Boundary terms in a cluster bound for the Hubbard model on a chain with four-rings and three sites per cell at n = 1/2

Spin-½ electrons move on an infinite one-dimensional lattice with sites A, B and C in each cell. Each cell's bonds, with the far end's cell offset in brackets, are of four types:
  α: A–C
  β: B–C
  γ: A–A(1)
  δ: C–C(1)
Coordination numbers are 3 for A, 1 for B, and 4 for C.

  H = −Σ_bonds t T_ij + Σ_sites U d_i,

with T_ij = Σ_σ (c†_iσ c_jσ + h.c.), n_i = n_i↑ + n_i↓ and d_i = n_i↑ n_i↓. Here t = 1 and U = 10. There are n = 1/2 electrons per site, or 3/2 per cell, and e is the ground-state energy per site.

Take the clusters I = A0 C0 A1 C1 and II = A0 B0 C0 A1, with sites numbered 1 to 4 in that order. Sites are named by position, so B1 is site B of cell 1. Which equalities between the means of equivalent operators raise their lower bound on e most, starting from equal weights?

Bounds are rounded outwards (lower ones down, upper ones up). Gaps and percentages come from the printed numbers.

Averaging a ground state over the lattice's symmetries keeps its energy and gives equivalent terms equal means. So if a cluster operator h has the same total coefficient, for each type of term, as one cell of H − μ Σ n_i, then 3e − 1.5μ = ⟨h⟩, which is at least the lowest level λ of h over all sectors of particle number and Sᶻ. Each bound has its own best μ, and a cluster's means refer to a mixture of the lowest states of h with the right density. Cluster I has the bonds α 12 34, γ 13, δ 24. Cluster II has the bonds α 13, β 23, γ 14. Equal weights on all their symmetric copies give
  h on I = −0.25(T_12 + T_34) − (1/3) T_13 − T_24 + (5/3)(d_1 + d_3) + 2.5(d_2 + d_4) − μ[(1/6)(n_1 + n_3) + 0.25(n_2 + n_4)],
  h on II = −0.5 T_13 − T_23 − (2/3) T_14 + (10/3)(d_1 + d_4) + 10 d_2 + 5 d_3 − μ[(1/3)(n_1 + n_4) + n_2 + 0.5 n_3],
and, adding the two λ, e ≥ −1.1637 at μ ≈ −0.07. The largest sector has 36 states. Some of the means that should agree are (uncertified)
  d_2 in I 0.036, d_3 in II 0.010;
  T_12 in I 0.823, T_13 in II 0.697;
  T_13 in I 0.743, T_14 in II 0.965;
  n_1 in I 0.378, n_1 in II 0.555, n_4 in II 0.440;
  n_2 in I 0.622, n_3 in II 0.548.

Upper bounds come from trial states. Uncorrelated sites, filled at random so as to minimize just the on-site terms, have energy 0. A Hartree–Fock state (local spins up to 0.25, a net spin of 0.08 per site) gives e ≤ −0.6805. Matrix-product states of bond dimension 16, 40 and 100 give e ≤ −0.7577, −0.7696 and −0.7727. A gap is the distance from a lower bound to −0.7727, relative to the energy 0.7727 gained over the uncorrelated sites.

If operators F and G are equivalent in the lattice, a multiple of F − G may be added to h, and the best one forces ⟨F⟩ = ⟨G⟩. Below, operators are averaged over the permutations generated by (1 3)(2 4) in I. We write S_i for the spin at i, X_ij = Σ_σ (c†_iσ c_jσ + h.c.) n_i,−σ and Y_ij = Σ_σ (c†_iσ c_jσ + h.c.)(n_i,−σ − n_j,−σ)². For the five types of operator whose means disagree most, among simple ones on up to three orbitals, imposing just the most violated relation gives
  T_14 in I − T_34 in II, with mean 0.241: e ≥ −1.1559;
  T_14 in II − T_13 in I, with mean 0.222: e ≥ −1.1533;
  n_1 in II − n_1 in I, with mean 0.177: e ≥ −1.1535;
  n_3 T_14 in II − n_2 T_13 in I, with mean 0.138: e ≥ −1.1548;
  Y_14 in I − Y_34 in II, with mean 0.130: e ≥ −1.1580.
Each step below makes such trials and keeps the best, reoptimizing all coefficients. An arrow is a translation, and ~ another symmetry.
step | F | G | their sites | ⟨F⟩, ⟨G⟩ before | both after | lower bound | its rise as a share of the starting gap
1 | T_14 in II | T_13 in I | A0 A1 → A0 A1 | 0.965, 0.743 | 0.920 | −1.1533 | 2.7%
2 | X_14 in I | X_43 in II | A0 C1 ~ A1 C0 | 0.125, 0.029 | 0.093 | −1.1471 | 1.6%
3 | S_1·S_2 in I | S_1·S_3 in II | A0 C0 → A0 C0 | −0.130, −0.208 | −0.158 | −1.1430 | 1.0%
4 | n_4 T_13 in II | n_1 T_34 in I | A1 A0 C0 ~ A0 A1 C1 | 0.225, 0.178 | 0.200 | −1.1422 | 0.2%
5 | n_3 in II | n_2 in I | C0 → C0 | 0.567, 0.521 | 0.534 | −1.1403 | 0.5%
6 | T_14 in I | T_34 in II | A0 C1 ~ C0 A1 | 0.710, 0.651 | 0.679 | −1.1391 | 0.3%
7 | T_13 in II | T_12 in I | A0 C0 → A0 C0 | 0.734, 0.682 | 0.699 | −1.1383 | 0.2%
8 | n_1 n_2 in I | n_1 n_3 in II | A0 C0 → A0 C0 | 0.213, 0.196 | 0.203 | −1.1377 | 0.2%
9 | n_1 n_4 in I | n_3 n_4 in II | A0 C1 ~ C0 A1 | 0.218, 0.214 | 0.219 | −1.1372 | 0.1%

At step 2 the largest mismatch, 0.188 between n_1 in II and n_4 in II, would have gained 0.0028, against 0.0062 for the one kept. Steps 2, 3, 4, 6, 8 and 9 bring in operators that h did not contain. Rounded to three decimals, the final certificate, at μ = −0.65, adds to h
  0.611(T_14 in II − T_13 in I) + 0.186(X_14 in I − X_43 in II) + 0.469(S_1·S_2 in I − S_1·S_3 in II) + 0.372(n_4 T_13 in II − n_1 T_34 in I) + 0.759(n_3 in II − n_2 in I) + 0.288(T_14 in I − T_34 in II) + 0.03(T_13 in II − T_12 in I) + 0.529(n_1 n_2 in I − n_1 n_3 in II) + 0.431(n_1 n_4 in I − n_3 n_4 in II).
With 0, 1, 2, … electrons the lowest levels are about 0.00, −1.25, −2.034, −2.034, −1.65, 0.39, 2.61, 6.86, 11.74 on I; 0.00, −0.402, −0.402, −0.402, 0.50, 3.50, 6.57, 11.36, 22.16 on II. The proved minima give e ≥ [−2.0344 − 0.4023 − 0.65 × 1.5]/3 ≥ −1.1373. A separate certificate, not shown, has less rounded coefficients, and its own minima over all particle numbers give −1.1372.

Optimizing the weights of H's terms imposes 8 relations and gives −1.1379. Whole families, with P_ij = c†_i↑ c†_i↓ c_j↓ c_j↑ + h.c., S_ij = ½ c†_i σ c_j + h.c. (σ being the Pauli matrices) and R_kij = c†_k↑ c†_k↓ (c_i↓ c_j↑ + c_j↓ c_i↑) + h.c., add to that:
family | more relations | lower bound | share of that gap closed
+ n_i n_j | 3 | −1.1374 | 0.1%
+ P_ij | 3 | −1.1376 | 0.1%
+ n_k n_i n_j | 1 | −1.1376 | 0.1%
+ n_i d_j | 6 | −1.1376 | 0.1%
+ n_k S_i·S_j | 3 | −1.1377 | 0.1%
+ R_kij | 3 | −1.1377 | 0.1%
+ d_k T_ij | 3 | −1.1377 | 0.1%
+ the families on up to two orbitals together | 28 | −1.1361 | 0.5%
+ the families on up to three orbitals together | 47 | −1.1360 | 0.5%
The single families' largest mismatches at the optimized weights are n_1 n_2 in I 0.205 against n_1 n_3 in II 0.202; P_13 in II 0.018 against P_12 in I 0.017; n_1 n_2 n_3 in I 0.001 against n_1 n_3 n_4 in II 0.000; n_1 d_4 in I 0.0003 against n_4 d_3 in II 0.000; n_3 S_1·S_4 in II 0.000 against n_2 S_1·S_3 in I −0.001; R_314 in II 0.070 against R_213 in I 0.068; d_2 T_13 in I 0.001 against d_3 T_14 in II 0.000.
The families Y_ij, X_ij, S_i·S_j, S_k·S_ij, T_ij, n_k T_ij, d_i d_j and d_k S_i·S_j, with 25 relations in all, gain next to nothing alone and have no row. The last row took 0.4 s from a warm start, and the nine chosen relations reach 96% of its gain over their starting point.

The gap 0.3633 of the best bound splits among the terms of H by the difference of their uncertified means:
term | coefficient per site | mean in the bound | in the best trial state | part of the gap
T_ij on α bonds | −1/3 | 0.6950 | 0.6479 | 0.0157
T_ij on β bonds | −1/3 | 0.9584 | 0.7800 | 0.0595
T_ij on γ bonds | −1/3 | 0.9344 | 0.6092 | 0.1084
T_ij on δ bonds | −1/3 | 1.0122 | 0.4716 | 0.1802
Three smaller terms, not listed, make up −0.0006. These approximate parts add up to 0.3632.

Result: −1.1360 ≤ e ≤ −0.7727, a gap of 47%. The lower bound comes from adding the families on up to three orbitals together, by a separate certificate that is not shown. The best mean-field energy found, −0.6805, is too high by 0.0922 to 0.4555.